Which operators carry a lower bound: 7 electrons in 5 orbitals of F₂⁺ at 1.65 Å

F₂⁺, with its nuclei 1.65 Å apart along z. We keep 7 electrons in 5 atom-centred combinations of ROHF/cc-pVDZ orbitals of the doublet, and freeze the other 10. They are 1 = px(F1), 2 = py(F1), 3 = py(F2), 4 = p(F1→F2), 5 = p(F2→F1).

Let a_p and b_p remove an up and a down electron from orbital p, and E_pq = a_p†a_q + b_p†b_q. Then H = Σ h_pq E_pq + ½ Σ (pq|rs) (E_pq E_rs − δ_qr E_ps) is defined by these rounded integrals, with h_pq = h_qp and (pq|rs) = (qp|rs) = (rs|pq). Any others are set to zero. That can drop small repulsion integrals, apart from their mean field, which we add to h. With that and the rounding, this H is only a model of the active space. Energies are in millihartree.
h11 = −5084, h22 = −5066, h33 = −3979, h44 = −5165, h55 = −4158, h23 = 13, h45 = −124
(11|11) = 978, (11|22) = 873, (11|33) = 305, (11|44) = 867, (11|55) = 337, (22|22) = 963, (22|33) = 307, (22|44) = 861, (22|55) = 338, (33|33) = 963, (33|44) = 338, (33|55) = 861, (44|44) = 959, (44|55) = 382, (55|55) = 959
(12|12) = 49, (14|14) = 51, (24|24) = 51, (35|35) = 51, (45|45) = 7
(11|23) = −10, (11|45) = −9, (22|23) = −11, (22|45) = −8, (33|23) = −11, (33|45) = −8, (44|23) = −8, (44|45) = −4, (55|23) = −8, (55|45) = −4
(23|45) = 2, (24|35) = 4

E₀ is the lowest energy of this finite-basis H for 7 electrons with total spin 1/2. ⟨H⟩ is linear in the moments γ_pq = ⟨E_pq⟩ and Γ(pq|rs) = ⟨E_pq E_rs⟩ − δ_qr γ_ps, the spin-free one- and two-electron reduced density matrices (RDMs). As H is real, we can take the state to be real, with γ_pq = γ_qp and Γ(pq|rs) = Γ(rs|pq) = Γ(qp|sr). Minimizing ⟨H⟩ over all values of the moments that meet a chosen set of necessary conditions is a semidefinite program, and gives a lower bound (the variational 2-RDM method, or bootstrap).

Our operators are the excitations E_pq, the triplet excitations M_pq = √6 b_p†a_q, the singlet pairs S_pq = b_q a_p + b_p a_q, the triplet pairs T_pq = √6 a_q a_p, the hole pairs S† and T†, and c_p = √2 a_p and c†. The square roots only clear fractions. Averaging a state over all directions of its spin leaves γ and Γ unchanged, so we always do so, for trial states too. Then γ and Γ determine the averages of our operators' products. Normal ordering gives
⟨E_pq†E_rs⟩ = δ_pr γ_qs + Γ(qp|rs)
⟨M_pq†M_rs⟩ = 3δ_pr γ_qs − Γ(qp|rs) − 2Γ(qs|rp)
⟨S_pq†S_rs⟩ = Γ(pr|qs) + Γ(ps|qr)
⟨T_pq†T_rs⟩ = Γ(pr|qs) − Γ(ps|qr)
For holes, add 2δ_pq w_rs + 2δ_rs w_pq − δ_ps w_rq − δ_rq w_ps to each Γ(pq|rs), where w = δ − γ.

The N-representability conditions that we impose are:
- Sum rules, two for the number of electrons and one for the total spin: R = Σ γ_pp − 7, R_pq = Σ_r Γ(pq|rr) − 6γ_pq and V = Σ Γ(pq|qp) + 12 are zero.
- Box bounds: 0 ≤ γ_pp ≤ 2, 0 ≤ Γ(pp|qq) ≤ 4, and any other γ is within ±1 and Γ within ±2.
- ⟨A†A⟩ ≥ 0 for each single operator A above.
- The square O†O has ⟨O†O⟩ ≥ 0 for every real combination O of the operators in a chosen basis, so that their moment matrix ⟨A†B⟩ is positive semidefinite. It has a block for each type of operator, and the constant 1 counts as type E. Complete blocks give the P (S, T), Q (S†, T†) and G (E, M) conditions.

This H is small enough to diagonalize, so we do that first. To make a trial state, we take the main kets of the exact lowest state, and optimize and round their amplitudes. This trial state, which we don't normalize, gives an upper bound. In its kets, pq creates the singlet pair a_p†b_q† + a_q†b_p†, pp creates a_p†b_p†, and a lone p creates a_p†.
ψ = 10|11 22 45 3⟩ + 10|11 22 55 3⟩ − 9|11 33 44 2⟩ − 9|11 33 45 2⟩ + 3|11 22 44 3⟩ − 2|11 33 55 2⟩ + |11 22 35 4⟩
Its energy is U ≈ −21044.526. The orbitals hold 2.00, 1.54, 1.46, 0.97 and 1.03 electrons. By the gap we mean U minus the lower bound, and by a gain or loss a rise or fall of the lower bound. We also use E₀ to judge our progress and decide when to stop.

We start with all 111 operators in the basis. The bound is then −21085.8, and the gap is 41.3. Adding the T1 and T2 conditions as well, ⟨O†O + OO†⟩ ≥ 0 for every cubic O, would leave 33.8. The question is which of our operators the bound needs, if we let the gap grow to a limit of about 117. Choices are made before rounding, and ties or very near ties are broken arbitrarily. Gains, losses and computed bounds follow from the rounded gaps, so a very small gain or loss shows as zero. Moments, matrix entries, weights and other diagnostics are each rounded from unrounded values, so they can disagree in the last digits, or show as zero when small. Numbers are computed in floating point unless they are called proved. Proved bounds are rounded outwards, and the windows between them come from the printed numbers. By the minimizer we mean the optimal moments, taken near their analytic centre if they aren't unique.

Leaving aside the smallest blocks:
block | operators | gap without it | gap with no other block
E | 26 | 333 | 146.7
M | 25 | 43.5 | 610
S | 15 | 41.4 | 879
S† | 15 | 101.3 | 765
T | 10 | 41.3 | 1227
T† | 10 | 45.1 | 1217

The dual solution is a certificate: it writes ⟨H⟩ as the bound plus nonnegative terms, such as weighted squares. A term's slack is its value in ψ, so the slacks add up to the gap and show where the bound, or ψ, falls short. In a tight certificate, an operator's square can therefore have a large weight only if the operator nearly annihilates ψ. A certificate's split into squares isn't unique, so squares that we quote in different places can come from different splits.

These are some of the certificate's main squares:
weight | operator | slack
484 | E55 + 0.93 E33 − 0.24 E54 − 2.3 + … | 25.3
51 | S24† + 0.23 S25† + 0.21 S34† + 0.2 S35† | 2.6
16 | S55† + 0.95 S44† + 0.91 S45† − 0.04 S23† | 2.6
11 | T34† + 0.57 T35† − 0.49 T25† + 0.23 T24† | 0.1
7.5 | T25† + 0.85 T24† + 0.63 T35† | 0.1
3.0 | M54 + 0.81 M44 + 0.55 M23 + 0.52 M33 + … | 1.5
2.2 | M45 + 0.81 M55 + 0.61 M23 + 0.52 M22 + … | 1.3
The operator T34† + T35† puts an electron into the bonding combination of p(F1→F2) and p(F2→F1), φ4 + φ5 (where φ_p is orbital p), which already holds 1.83 electrons. So its square averages to only 0.20 in ψ, against 1.0 for T34† alone.
To see why M23 and M33 go together, note that M23|11 33 45 2⟩ = M33|11 22 45 3⟩. These kets have amplitudes −9 and 10 in ψ, so they cancel in M23 + 0.9 M33. Its square averages to 0.50 in ψ, against 1.4 for M23 alone.

We first remove the whole of blocks S, T, c and c†, which leaves a gap of 41.4. We then try removing each operator in turn, and drop E11, E12, E13, E14, E15, E21, E22, E25, E31, E41, E43, E51, M11, M12, M13, M14, M15, M21, M24, M25, M31, M34, M35, M41, M42, M43, M45, M51, M52, M53, T23† and T45†, which add little. That leaves a gap of 41.5. From here we remove one operator at a time. Removing an operator is like adding an infinite ε to its diagonal entry in the moment matrix. As ε grows, the bound falls at the rate Z, the operator's diagonal entry in the certificate's Gram matrix. But Z shrinks as other operators take over, at first over the range r = −Z/(dZ/dε). So Zr is a rough guide to the loss. It is usually too low, and far too low if the others can't take over fully. One extra solve gives Z and r for every operator, from the interior-point solver's Hessian on the central path at a barrier weight of gap/200. The first time, we try every removal by solving again. After that we try the four with the least Zr, five at random, and those that lost least when last tried. We take the one that loses least, and the tables show it with a random sample of the others that we tried.

With 44 operators left, the gap is 41.5. We try 44 removals, and show 8.
operator | Z | r | Zr | loss
E34 | 1.1 | 0.39 | 0.43 | 2.0
E42 | 1.8 | 0.33 | 0.59 | 1.6
M32 | 0.50 | 0.70 | 0.35 | 1.6
M54 | 2.9 | 0.23 | 0.67 | 1.7
M55 | 0.52 | 0.61 | 0.32 | 0.4
S55† | 18 | 0.52 | 9.4 | 50.2
T15† | 11 | 0.37 | 4.1 | 3.1
T24† | 9.5 | 0.47 | 4.5 | 4.5
We remove M55, which flips the spin in p(F2→F1).

With 43 operators left, the gap is 41.9. We try 9 removals, and show 8.
operator | Z | r | Zr | loss
E52 | 0.65 | 0.36 | 0.23 | 0.7
E53 | 1.9 | 0.42 | 0.80 | 1.2
E55 | 496 | 1.0 | 496 | 290
M23 | 0.75 | 0.43 | 0.32 | 0.9
M32 | 0.44 | 0.69 | 0.30 | 1.4
M44 | 0.94 | 0.41 | 0.39 | 1.1
S12† | 52 | 0.015 | 0.78 | 1.7
S45† | 11 | 1.5 | 17 | 25.0
We remove E52, which moves an electron from py(F1) to p(F2→F1).
The new minimizer has Γ(25|34) = −0.79 (0.00 in ψ; coefficient 0 in ⟨H⟩), γ22 = 1.34, γ44 = 1.16, Γ(25|52) = −0.76 and Γ(34|43) = −0.78. For O = E34 + 0.9 E52,
⟨O†O⟩ = [γ44 + Γ(34|43)] + 0.81[γ22 + Γ(25|52)] + 1.8Γ(25|34) = 0.38 + 0.47 − 1.42 = −0.57, against 0.79 in ψ.

With 42 operators left, the gap is 42.6. We try 10 removals, and show 7.
operator | Z | r | Zr | loss
E44 | 3.4 | 0.23 | 0.78 | 3.8
M23 | 0.77 | 0.41 | 0.32 | 1.0
M32 | 0.41 | 0.70 | 0.29 | 1.1
M33 | 0.49 | 0.73 | 0.36 | 2.2
M44 | 1.0 | 0.41 | 0.41 | 1.1
S11† | 46 | 0.10 | 4.6 | 199.4
T15† | 11 | 0.41 | 4.5 | 3.3
We remove M23, which moves an electron from py(F2) to py(F1) and flips its spin.
The new minimizer has Γ(23|32) = −0.16 (−1.00 in ψ; coefficient 0 in ⟨H⟩). For A = M22, B = M23, C = M32 and D = M33,
⟨A†A⟩ = 3γ22 − 3Γ(22|22) = 1.98
⟨A†B⟩ = 3γ23 − 3Γ(22|23) = 0.230, ⟨B†B⟩ = 3γ33 − 2Γ(22|33) − Γ(23|32) = 0.59
⟨A†C⟩ = −3Γ(22|23) = −0.834, ⟨B†C⟩ = −3Γ(23|23) = −0.036, ⟨C†C⟩ = 3γ22 − 2Γ(22|33) − Γ(23|32) = 0.61
⟨A†D⟩ = −Γ(22|33) − 2Γ(23|32) = −1.435, ⟨B†D⟩ = −3Γ(23|33) = −0.827, ⟨C†D⟩ = 3γ23 − 3Γ(23|33) = 0.238, ⟨D†D⟩ = 3γ33 − 3Γ(33|33) = 2.01
So O = A + B + C + D has ⟨O†O⟩ = −0.14, against 1.1 in ψ.

With 41 operators left, the gap is 43.6. We try 10 removals, and show 9.
operator | Z | r | Zr | loss
E35 | 4.2 | 0.31 | 1.3 | 3.7
E53 | 1.8 | 0.41 | 0.74 | 0.9
M22 | 0.42 | 0.62 | 0.26 | 1.2
M32 | 0.40 | 0.66 | 0.26 | 0.9
M33 | 0.24 | 1.1 | 0.26 | 1.3
M44 | 0.78 | 0.43 | 0.34 | 0.5
S11† | 46 | 0.10 | 4.6 | 199.4
S34† | 11 | 0.79 | 8.7 | 13.2
S44† | 22 | 0.55 | 12 | 150.3
We remove M44, which flips the spin in p(F1→F2). That makes T25† matter more: its loss rises from 7.5 to 11.1.
The new minimizer has Γ(44|55) = 1.34 (0.64 in ψ). For A = M54, B = M44, C = M33 and D = M22,
⟨A†A⟩ = 3γ44 − 2Γ(44|55) − Γ(45|54) = 0.656
⟨A†B⟩ = −3Γ(44|45) = −1.105, ⟨B†B⟩ = 3γ44 − 3Γ(44|44) = 1.95
⟨A†C⟩ = −Γ(33|45) − 2Γ(34|53) = −0.190, ⟨B†C⟩ = −Γ(33|44) − 2Γ(34|43) = −0.02, ⟨C†C⟩ = 3γ33 − 3Γ(33|33) = 2.02
⟨A†D⟩ = −Γ(22|45) − 2Γ(24|52) = −0.273, ⟨B†D⟩ = −Γ(22|44) − 2Γ(24|42) = 0.34, ⟨C†D⟩ = −Γ(22|33) − 2Γ(23|32) = −1.45, ⟨D†D⟩ = 3γ22 − 3Γ(22|22) = 2.01
So O = A + 0.5B + 0.3C + 0.24D has ⟨O†O⟩ = −0.042, against 0.44 in ψ.

Next we remove M54, which leaves a gap of 44.4.

With 39 operators left, the gap is 44.4. We try 10 removals, and show 6.
operator | Z | r | Zr | loss
E53 | 1.8 | 0.41 | 0.74 | 0.9
M33 | 0.17 | 1.4 | 0.24 | 0.5
S11† | 46 | 0.094 | 4.3 | 199.5
S12† | 54 | 0.015 | 0.81 | 1.8
S13† | 1.0 | 0.46 | 0.46 | 1.8
T34† | 17 | 1.1 | 19 | 11.3
We remove M33, which flips the spin in py(F2).
The new minimizer has Γ(23|32) = 0.10 (−1.00 in ψ; coefficient 0 in ⟨H⟩), γ22 = 1.272 (1.54 in ψ), γ23 = 0.34, γ33 = 1.26, Γ(22|22) = 0.55, Γ(22|23) = 0.269, Γ(22|33) = 1.70, Γ(23|33) = 0.26 and Γ(33|33) = 0.53. For O = M32 + 0.8 M22 + 0.5 M33,
⟨O†O⟩ = [3γ22 − 2Γ(22|33) − Γ(23|32)] + 0.64[3γ22 − 3Γ(22|22)] + 0.25[3γ33 − 3Γ(33|33)] − 4.8Γ(22|23) + [3γ23 − 3Γ(23|33)] − 0.8[Γ(22|33) + 2Γ(23|32)] = 0.32 + 1.39 + 0.55 − 1.29 + 0.24 − 1.52 = −0.31, against 1.0 in ψ.

Next we remove these, with the gap after each: M22 → 45.1; M32 → 45.1; E53 → 45.9; E34 → 47.7; S12† → 48.9; S13† → 48.9; T12† → 48.9; T13† → 48.9.

With 30 operators left, the gap is 48.9. We try 12 removals, and show 7.
operator | Z | r | Zr | loss
E24 | 3.7 | 0.27 | 1.0 | 2.8
E35 | 6.4 | 0.61 | 3.9 | 15.3
E44 | 5.3 | 0.12 | 0.64 | 1.9
S14† | 37 | 0.047 | 1.7 | 9.5
T14† | 10 | 0.70 | 7.0 | 9.5
T15† | 16 | 0.64 | 10 | 9.5
T35† | 13 | 1.0 | 13 | 20.1
We remove E44, which counts the electrons in p(F1→F2).
The new minimizer has Γ(44|55) = 1.49 (0.64 in ψ). For A = E44, B = E55, C = E54 and D = E45,
⟨A†A⟩ = γ44 + Γ(44|44) = 1.53
⟨A†B⟩ = Γ(44|55) = 1.488, ⟨B†B⟩ = γ55 + Γ(55|55) = 1.88
⟨A†C⟩ = Γ(44|45) = 0.28, ⟨B†C⟩ = γ45 + Γ(45|55) = 1.04, ⟨C†C⟩ = γ44 + Γ(45|54) = 1.44
⟨A†D⟩ = γ45 + Γ(44|45) = 0.91, ⟨B†D⟩ = Γ(45|55) = 0.41, ⟨C†D⟩ = Γ(45|45) = 0.11, ⟨D†D⟩ = γ55 + Γ(45|54) = 1.59
So O = A − B + 0.5C − 0.3D has ⟨O†O⟩ = −0.16, against 0.61 in ψ.

Next we remove E24, which leaves a gap of 54.5.

With 28 operators left, the gap is 54.5. We try 10 removals, and show 8.
operator | Z | r | Zr | loss
E23 | 2.6 | 1.8 | 4.7 | 10.9
E35 | 5.9 | 0.69 | 4.1 | 12.7
E54 | 21 | 2.5 | 53 | 53.8
S14† | 39 | 0.062 | 2.4 | 38.0
S23† | 0.87 | 0.77 | 0.67 | 5.4
S24† | 40 | 0.080 | 3.2 | 47.3
S33† | 51 | 0.21 | 11 | 106.5
T25† | 27 | 3.6 | 97 | 54.3
We remove S23†, which puts a singlet pair into py(F1) and py(F2).
The new minimizer has Γ(22|23) = 2 (0.41 in ψ; coefficient −22 in ⟨H⟩, counting every term with this moment), γ22 = 1.43, γ23 = 0.37, γ33 = 1.32, Γ(22|22) = 0.87, Γ(22|33) = 2.00 and Γ(23|32) = −0.27. For O = S22† − 0.9 S23†,
⟨O†O⟩ = [4 − 4γ22 + 2Γ(22|22)] + 0.81[2 − γ22 − γ33 + Γ(22|33) + Γ(23|32)] − 1.8[2Γ(22|23) − 2γ23] = 0.02 + 0.79 − 5.87 = −5.06, against 0 in ψ.

With 27 operators left, the gap is 59.9. We try 15 removals, and show 7.
operator | Z | r | Zr | loss
E35 | 5.8 | 0.68 | 3.9 | 12.8
E42 | 3.2 | 1.3 | 4.2 | 12.8
E45 | 27 | 3.1 | 84 | 60.1
S34† | 6.6 | 1.1 | 7.3 | 26.1
S55† | 16 | 0.39 | 6.2 | 132.3
T34† | 14 | 2.5 | 35 | 39.0
T35† | 12 | 1.1 | 13 | 29.1
We remove E35, which moves an electron from p(F2→F1) to py(F2).
The new minimizer has Γ(24|35) = −2 (0.00 in ψ; coefficient 8 in ⟨H⟩), γ22 = 1.43, γ55 = 1.17, Γ(24|42) = −0.87 and Γ(35|53) = −0.87. For O = E35 + 0.9 E42,
⟨O†O⟩ = [γ55 + Γ(35|53)] + 0.81[γ22 + Γ(24|42)] + 1.8Γ(24|35) = 0.30 + 0.45 − 3.60 = −2.85, against 1.0 in ψ.

Next we remove E42, which leaves a gap of 72.7.

With 25 operators left, the gap is 72.7. We try 10 removals, and show 8.
operator | Z | r | Zr | loss
1 | 3076 | 1.1 | 3384 | 334
E54 | 20 | 2.3 | 46 | 52.1
S15† | 11 | 0.30 | 3.3 | 36.4
S22† | 37 | 0.14 | 5.2 | 201.7
S24† | 46 | 0.10 | 4.6 | 49.3
S34† | 7.1 | 0.94 | 6.7 | 26.2
S35† | 41 | 0.10 | 4.1 | 29.1
T35† | 12 | 1.0 | 12 | 29.1
We remove S34†, which puts a singlet pair into py(F2) and p(F1→F2). That makes the constant matter more: its loss rises from 334 to 476.
The new minimizer has Γ(24|43) = −2 (−0.23 in ψ; coefficient 0 in ⟨H⟩) and Γ(23|44) = −1.24 (0.42 in ψ; coefficient −16 in ⟨H⟩). For A = S24† and B = S34†,
⟨A†A⟩ = 2 − γ22 − γ44 + Γ(22|44) + Γ(24|42) = 0
⟨A†B⟩ = −γ23 + Γ(23|44) + Γ(24|43) = −3.75, ⟨B†B⟩ = 2 − γ33 − γ44 + Γ(33|44) + Γ(34|43) = 0
So O = A + B has ⟨O†O⟩ = −7.5, against 0.13 in ψ.

With 24 operators left, the gap is 98.9. We try 10 removals, and show 7.
operator | Z | r | Zr | loss
E45 | 33 | 5.5 | 182 | 167.6
S15† | 13 | 0.21 | 2.7 | 28.8
S22† | 40 | 0.18 | 7.2 | 200.4
S24† | 44 | 0.065 | 2.9 | 32.9
S35† | 28 | 0.041 | 1.1 | 12.0
T14† | 17 | 0.52 | 8.8 | 28.8
T15† | 18 | 1.0 | 18 | 28.8
We remove S35†, which puts a singlet pair into py(F2) and p(F2→F1).
The new minimizer has Γ(23|45) = −0.40 (0.17 in ψ; coefficient 4 in ⟨H⟩) and Γ(25|43) = −0.63 (−0.09 in ψ; coefficient 0 in ⟨H⟩). For A = S24† and B = S35†,
⟨A†A⟩ = 2 − γ22 − γ44 + Γ(22|44) + Γ(24|42) = 0
⟨A†B⟩ = Γ(23|45) + Γ(25|43) = −1.03, ⟨B†B⟩ = 2 − γ33 − γ55 + Γ(33|55) + Γ(35|53) = 0
So O = A + B has ⟨O†O⟩ = −2.1, against 0.45 in ψ.

Next we remove T35†, which leaves a gap of 110.9.

Every removal that we try now would take the gap past our limit, so we stop. A check of all the removals shows that the cheapest, of T34†, would raise it to 128.2. We end with these 22 operators, for which the bound is −21155.4 and the gap is 110.9:
Block E: 1, E23, E32, E33, E45, E54, E55
Block S†: all but S12†, S13†, S23†, S34† and S35†
Block T†: T14†, T15†, T24†, T25†, T34†

Losses don't add. Two operators that can stand in for each other lose more together than the sum, and two that need each other lose less. We try a random 40 of the 151 pairs that share an orbital or a block. These are the three that lose most relative to the sum, the two that lose least, and three more at random:
A | B | without A | without B | without both
1 | E33 | 539 | 511 | 563
E32 | S24† | 41.7 | 24.8 | 60.3
E54 | S44† | 54.7 | 241 | 403
E54 | T15† | 54.7 | 23.5 | 172.8
E55 | S55† | 389 | 123.7 | 686
S15† | S45† | 23.5 | 30.6 | 32.1
S25† | T25† | 24.8 | 42.9 | 42.9
T24† | T34† | 27.1 | 17.3 | 45.1

For comparison, a greedy search upwards from an empty basis picks these, with the gap after each: S11†, S22† and S44† → 925; S33†, S45† and S55† → 793; M45 and M55 → 649; M23 → 629; E33 and E44 → 605; E55 → 566; the constant → 301; E22, E23 and E32 → 203.6; E45 → 193.9; E54 → 88.0; E24 and E53 → 74.7; E35 → 69.5; M44 → 65.7.

For a proof in whole numbers, we take the conditions that we chose, and leave out operators or split blocks wherever that loses little. We then search for whole numbers near their sum-of-squares certificate for 2⟨H⟩, by lattice reduction and simulated annealing. Each Gram matrix Z below is given by its lower triangle. It is positive semidefinite, since in Gaussian elimination every pivot is positive, and so Σ Z_AB ⟨A†B⟩ ≥ 0.

1: 6472
E55: −2615 1092
E33: −2425 965 928
E45: −596 245 212 63
E54: 401 −191 −140 −39 49
E32: 116 −36 −59 −1 0 15
E23: −139 40 57 12 5 −6 11
Pivots: 6472, 35, 13, 0.68, 0.18, 0.04, 0.16

S11†: 111
S22†: 24 111
S33†: 0 3 93
S44†: 26 26 0 83
S45†: 0 0 0 40 22
S55†: 0 0 25 23 13 18
Pivots: 111, 106, 93, 73, 0.08, 2.7

S14†: 144
S15†: 35 44
Pivots: 144, 35

S24†: 146
S25†: 36 53
Pivots: 146, 44

T15†: 38
T14†: 35 36
Pivots: 38, 3.8

T25†: 47
T24†: 36 38
T34†: −8 4 12
Pivots: 47, 10, 0.80

Single squares, with |O|² = O†O: 108|S35†|² + 18|S34†|² + 174|S12†|² + 114|T45†|² + 20|T23†|² + 70|T12†|²
Sum rules: −4347 R + 759 R11 + 743 R22 − 40 R23 − 149 R33 + 795 R44 − 176 R45 − 167 R55 − 3 V
Subtract the averages of all these from 2⟨H⟩. For example, these coefficients of 2⟨H⟩ split as follows:
γ45: −496 = −772 (E) − 354 (S†) − 426 (T†) + 1056 (sum rules)
Γ(11|23): −40 = −40 (sum rules)
Γ(11|45): −36 = 70 (S†) + 70 (T†) − 176 (sum rules)
Γ(12|21): 98 = 104 (single squares) − 6 (sum rules)
Γ(14|41): 102 = 144 (S†) − 36 (T†) − 6 (sum rules)
Γ(22|45): −32 = 72 (S†) + 72 (T†) − 176 (sum rules)
Γ(24|42): 102 = 146 (S†) − 38 (T†) − 6 (sum rules)
Γ(33|45): −32 = 144 (E) − 176 (sum rules)
Γ(35|53): 102 = 108 (single squares) − 6 (sum rules)
The remainder is −42197 − 29γ11 + 2Γ(12|12) + 6Γ(13|31) − 2Γ(14|14) + Γ(22|22) − 4Γ(22|23) − 2Γ(24|24) + 16Γ(24|35) + 8Γ(24|43) + Γ(33|33) + 2Γ(35|35) + Γ(44|44) + Γ(55|55), which by the box bounds is at least −42339.
So E₀ ≥ −42339/2. The computed bound was −21155.4, so this shorter proof gives up 14.1.

With the trial state, we have proved −21169.5 ≤ E₀ ≤ −21044.5, a window of 125.0. Our earlier diagonalization gave E₀ ≈ −21050.2, so the lower bound is off by 119.3 and the upper by 5.7.